Weighted clusters for a compass-type model on the J₁–J₂ simple cubic lattice, K = (1, 0.6, 0.5)

Spins 1/2 with Pauli matrices σ = (X, Y, Z) sit on the infinite J₁–J₂ simple cubic lattice. Its 3D cell has one site (A), and A(1,0,0) is A shifted by (1,0,0) cells. Each cell's nine bonds form three symmetry classes:
class 1, K₁ = 1: x-bonds A–A(1,0,0), A–A(0,1,0), A–A(0,0,1) (first neighbours, making a connected net)
class 2, K₂ = 0.6: y-bonds A–A(1,1,0), A–A(1,0,1), A–A(0,1,1) (second neighbours, making separate nets)
class 3, K₃ = 0.5: z-bonds A–A(1,−1,0), A–A(1,0,−1), A–A(0,1,−1) (second neighbours, making sheets)
H = Σ K σᵞᵢσᵞⱼ counts each bond once. Here γ is the bond's own axis. Bound the ground-state energy per site, e.

Bounds are rounded outwards (lower ones down, upper ones up). Unless stated otherwise, gaps and percentages come from the printed numbers.

Let k₁, k₂, k₃ be the means of ⟨σᵞσᵞ⟩ over each class. Then e = 3k₁ + 1.8 k₂ + 1.5 k₃. A site's half of its bonds splits by axis into anticommuting sums, with norms (3, 1.8, 1.5) at A. Their squares add, so e ≥ −√(3² + 1.8² + 1.5²) ≥ −3.8066.

Any state bounds e from above. These repeat a unit along the given cell vectors, perhaps with commuting or disjoint gates on top, so that interval arithmetic can evaluate them on the infinite lattice.
optimized unit | repeated by | e ≤
two unentangled spins | (1,1,0) (1,0,1) (0,1,1) | −3 + 10⁻⁶
two spins with 18 commuting gates exp(−iθSᶻSᶻ), one a bond, in local axes | (1,1,0) (1,0,1) (0,1,1) | −3.0771
one 16-site cluster | (2,2,0) (2,−1,1) (1,−1,−2) | −3.0276
one 16-site cluster joined by four 4-site gates | (2,2,0) (2,−1,1) (1,−1,−2) | −3.0411

For Anderson's cluster bound, spread one cell's total couplings, 3 for k₁, 1.8 for k₂ and 1.5 for k₃, over the matching terms in a cluster, to make an operator W. Averaged over its symmetry copies, ⟨W⟩ = e in the ground state, so e ≥ λ for its lowest eigenvalue λ. The weights can be tuned, and other terms added with weights that cancel over equivalent places, since neither changes that average. These are five of 38 clusters tried with tuned weights, each the best trade-off of bound and simplicity in its size range, except IV, picked as a weaker contrast:
I, A with five of its 18 neighbours: A, A(−1,0,0), A(0,−1,0), A(0,0,−1), A(0,1,0), A(0,0,1)
II, a tetrahedron with four of its 37 neighbours: A, A(1,0,0), A(0,1,0), A(0,0,1), A(1,1,1), A(1,1,0), A(1,0,1), A(0,1,1)
III, a tetrahedron with seven of its 37 neighbours: A, A(1,0,0), A(0,1,0), A(0,0,1), A(0,1,1), A(1,1,1), A(1,1,0), A(1,0,1), A(−1,0,0), A(−1,1,0), A(−1,0,1)
IV, a tetrahedron with six of its 40 neighbours and one further site: A, A(1,−1,0), A(1,0,1), A(0,−1,1), A(−1,−1,0), A(0,−2,0), A(0,−1,−1), A(−1,−2,−1), A(1,0,0), A(0,0,1), A(1,−1,1)
V, a class-1 bond with twelve of its 26 neighbours: A, A(1,0,0), A(0,−1,−1), A(1,1,1), A(0,1,1), A(1,−1,−1), A(0,−1,0), A(0,0,−1), A(1,1,0), A(1,0,1), A(0,1,0), A(0,0,1), A(1,−1,0), A(1,0,−1)

The table has certified lower bounds on e, with the number of free weights in brackets. The gap is from a row's best bound to the best trial state's energy, relative to that energy's magnitude, 3.0771.
cluster | sites | bonds by class | equal weights | tuned weights | added pair terms | added four-site terms | gap | seconds
I | 6 | 5+4+4 | −3.5577 | −3.4750 (5) | −3.4734 (15) | −3.4717 (99) | 13% | 0.5
II | 8 | 12+6+6 | −3.3615 | −3.3598 (1) | −3.3598 (3) | −3.3598 (6) | 9.2% | 0.6
III | 11 | 17+10+9 | −3.2740 | −3.2276 (19) | −3.2113 (72) | not run | 4.4% | 42
IV | 11 | 9+12+9 | −3.7898 | −3.4038 (5) | −3.2054 (18) | not run | 4.2% | 3
V | 14 | 23+16+12 | −3.2308 | −3.1875 (13) | −3.1792 (54) | not run | 3.3% | 54
On V, tuned weights close 28% of the gap from −3.2308 and added pair terms 5.4%.

Number the sites of V from 1 to 14. Each row's terms share its weight evenly.
for | terms | equal weight | mean in a ground state of that W | tuned weight
k₁ | 1–2 | 3/23 | −0.908 | 1.11
k₁ | 1–7, 1–8, 2–9, 2–10 | 12/23 | −0.910 | 1.55
k₁ | 1–11, 1–12, 2–13, 2–14 | 12/23 | −0.908 | 0.87
k₁ | 3–6, 4–5 | 6/23 | −0.936 | 0.09
k₁ | 3–7, 3–8, 4–9, 4–10 | 12/23 | −0.924 | 0.06
k₁ | 5–11, 5–12, 6–13, 6–14 | 12/23 | −0.922 | 0.05
k₁ | 7–13, 8–14, 9–11, 10–12 | 12/23 | −0.911 | −0.73
k₂ | 1–3, 2–4 | 0.225 | −0.146 | 0.43
k₂ | 1–5, 2–6 | 0.225 | −0.140 | 0.38
k₂ | 1–9, 1–10, 2–7, 2–8 | 0.45 | −0.151 | 0.87
k₂ | 3–13, 3–14, 4–11, 4–12 | 0.45 | −0.180 | 0.03
k₂ | 7–12, 8–11, 9–14, 10–13 | 0.45 | −0.166 | 0.09
k₃ | 1–13, 1–14, 2–11, 2–12 | 0.5 | −0.108 | 1.26
k₃ | 5–9, 5–10, 6–7, 6–8 | 0.5 | −0.137 | 0.08
k₃ | 7–8, 9–10 | 0.25 | −0.137 | 0.06
k₃ | 11–12, 13–14 | 0.25 | −0.145 | 0.1
Equal weights let k₁ be −0.936 on 3–6 but −0.908 on the equivalent 1–11. Tuning gives these two terms the weights 0.045 and 0.22, and both means become −0.922 in a mixture of the tuned W's lowest states. With these rounded weights, interval Cholesky factorization proves W ≥ −3.1876, so e ≥ −3.1876. The table's −3.1875 comes from a separate certificate, with the weights tuned to seven decimals.

That optimum still tells apart operators that the lattice makes equivalent. Added terms equalize the sets (a) and (b) in turn, each the best of up to four tried, using six of the 41 further free weights.
set | added terms | mean just before its turn | weight
(a) | Z₂Z₄, Z₁Z₃ | 0.066 | 0.093
(a) | Z₁Z₅, Z₂Z₆ | 0.074 | −0.113
(a) | Z₁Z₉, Z₁Z₁₀, Z₂Z₇, Z₂Z₈ | 0.073 | −0.576
(a) | Z₃Z₁₃, Z₃Z₁₄, Z₄Z₁₁, Z₄Z₁₂ | 0.082 | 0.068
(a) | Z₇Z₁₂, Z₈Z₁₁, Z₁₀Z₁₃, Z₉Z₁₄ | 0.092 | 0.528
(b) | X₁X₆, X₂X₅ | −0.920 | 0.346
(b) | X₇X₁₄, X₈X₁₃, X₁₀X₁₁, X₉X₁₂ | −0.927 | −0.151
(b) | X₁₁X₁₄, X₁₂X₁₃ | −0.928 | −0.195
The 16 earlier weights are now 0.728, 1.171, 1.028, 0.031, 0.005, −0.073, 0.11, 0.526, 0.307, 0.191, 0.02, 0.756, 1.075, 0.209, 0.132, 0.084. With this rounding, W ≥ −3.1808, so e ≥ −3.1808, a gain of 0.0068. With unrounded weights, the two steps bring 85% and 15% of the gain. The table's −3.1792 comes from a separate certificate, with all 54 free weights tuned to seven decimals.

The best lower bound is the table's entry for V with added pair terms, whose certificate isn't printed. So −3.1792 ≤ e ≤ −3.0771, which is 0.0771 to 0.1792 below the unentangled state's −3.
uncertified mean | optimum of cluster V | best trial state | difference × coefficient in e
k₁ | −0.9291 | −0.9741 | −0.1350
k₂ | −0.1244 | −0.0539 | 0.1269
k₃ | −0.1120 | −0.0385 | 0.1103
The last column adds up to 0.1022, which differs from cluster V's gap of 0.1021 owing to rounding.

Retuning cluster III, without added terms, at other values of K₃ gives these bounds, beside its uncertified means:
K₃ | e ≥ | k₁ | k₂ | k₃
−0.1 | −3.1009 | −0.96 | −0.12 | 0.02
0.1 | −3.1180 | −0.95 | −0.14 | −0.06
0.3 | −3.1624 | −0.93 | −0.16 | −0.09
0.7 | −3.3136 | −0.88 | −0.19 | −0.16
0.9 | −3.4176 | −0.85 | −0.21 | −0.19
1.3 | −3.6681 | −0.79 | −0.23 | −0.23
Used as a trial state at another K₃, the original ground state has energy e + (3k₃)(K₃ − 0.5), which can't be below that row's bound. Since e ≤ −3.0771, K₃ = 1.3 gives k₃ ≥ (−3.6681 + 3.0771)/2.4 ≥ −0.247 and K₃ = −0.1 gives k₃ ≤ (−3.1009 + 3.0771)/(−1.8) ≤ 0.014.